Sharing out the kinetic energy in H₆⁵⁺ as a piece of the simple cubic lattice

Nuclei 1–6, each of charge 1, are fixed at (0,1,1), (1,0,0), (1,1,0), (1,1,1), (1,2,0) and (2,1,1), in units of 2. An electron in ℝ³, at distances r₁, …, r₆ from them, has H = −½Δ − 1/r₁ − … − 1/r₆ in atomic units. How well do fragments of fewer than 6 nuclei bound its ground energy E from below?

Bounds are rounded outwards (lower ones down, upper ones up). Gaps, and the percentages of them closed, come from the printed bounds.

The point group D₂d makes the sites within {1,2,5,6} and {3,4} equivalent. The distances are
site | to 1 | to 2 | to 3 | to 4 | to 5 | to 6
1 | 0 | 3.46 | 2.83 | 2 | 3.46 | 4
3 | 2.83 | 2 | 0 | 2 | 2 | 2.83

If H is an average of Hamiltonians with charges on fewer sites, E is at least the average of their ground energies, since H's ground state is a trial state for each of these fragments. If each fragment's weight is shared among its images under D₂d, it's enough to match the total charges 4 on {1,2,5,6} and 2 on {3,4}. Single atoms do best with charge 6 each and the weights 2/3 and 1/3, which gives E ≥ −18. For more sites, a search with linear programs picks weights, and charges in steps of 0.5. Pairs are certified in spheroidal coordinates, larger fragments by Birman–Schwinger.

With nearest-neighbour pairs:
−½Δ − 4/r₁ − 2/r₄ (sites 2 apart) ≥ −9.003, weight 1
Its images average to H, so E ≥ −9.003.

With all pairs:
−½Δ − 3/r₁ − 3/r₃ (sites 2.83 apart) ≥ −5.577, weight 2/3
−½Δ − 3/r₁ − 3/r₆ (sites 4 apart) ≥ −5.252, weight 1/3
The charges add up: (2/3)(3) + (1/3)(6) = 4 on {1,2,5,6}; (2/3)(3) = 2 on {3,4}. So E ≥ −(2/3)(5.577) − (1/3)(5.252) ≥ −5.469.

With triples:
−½Δ − 2/r₁ − 2/r₃ − 2/r₆ (sites 2.83, 4, 2.83 apart) ≥ −3.466, weight 1
Its images average to H, so E ≥ −3.466.

With quadruples:
−½Δ − 1.5/r₁ − 1.5/r₂ − 1.5/r₅ − 1.5/r₆ (sites 3.46, 3.46, 4, 4, 3.46, 3.46 apart) ≥ −2.526, weight 3/11
−½Δ − 1.5/r₁ − 1.5/r₃ − 1/r₄ − 1.5/r₆ (sites 2.83, 2, 4, 2, 2.83, 2 apart) ≥ −2.942, weight 6/11
−½Δ − 2/r₁ − 2/r₃ − 1.5/r₄ − 2/r₆ ≥ −4.426, weight 2/11
The charges add up: (3/11)(6) + (6/11)(3) + (2/11)(4) = 4 on {1,2,5,6}; (6/11)(2.5) + (2/11)(3.5) = 2 on {3,4}. So E ≥ −(3/11)(2.526) − (6/11)(2.942) − (2/11)(4.426) ≥ −3.099.

All 6 nuclei together, with 16 Sturmian shells each, give −2.8680 ≤ E ≤ −2.8657 in 2.6 s. Gaps are measured from −2.8657.
fragments | site sets tried | lower | gap/(−E) | previous gap closed | added time
atoms | 2 | −18 | 528% | – | –
nearest-neighbour pairs | 2 | −9.003 | 214% | 59% | 0.3 s
all pairs | 5 | −5.469 | 91% | 58% | 0.2 s
triples | 5 | −3.466 | 21% | 77% | 6.7 s
quadruples | 5 | −3.099 | 8.1% | 61% | 15 s

By weight, the chosen pairs are 3.22 apart, against 2.88 over all 15 pairs. Searching again without one pair and its equivalents takes −5.469 to −5.538 for {1,3} and −5.509 for {1,6}. The pair bound lets each fragment choose its own state, with these uncertified moments:
state | ⟨−½Δ⟩ | ⟨1/r⟩ at 1,2,5,6 | ⟨1/r⟩ at 3,4
{1,3}, charges 3, 3 | 4.41 | 1.66 | 1.66
{1,6}, charges 3, 3 | 4.49 | 1.62 | –
all 6 | 0.63 | 0.452 | 0.845
On average they pay 4.44 of kinetic energy for 9.91 of attraction, where the real state pays 0.63 for 3.5.

The nuclei repel by at least 5.568, so the −5.469 from all pairs, unlike the atoms' bound, puts this geometry above −0.5, the energy of hydrogen and 5 distant bare nuclei.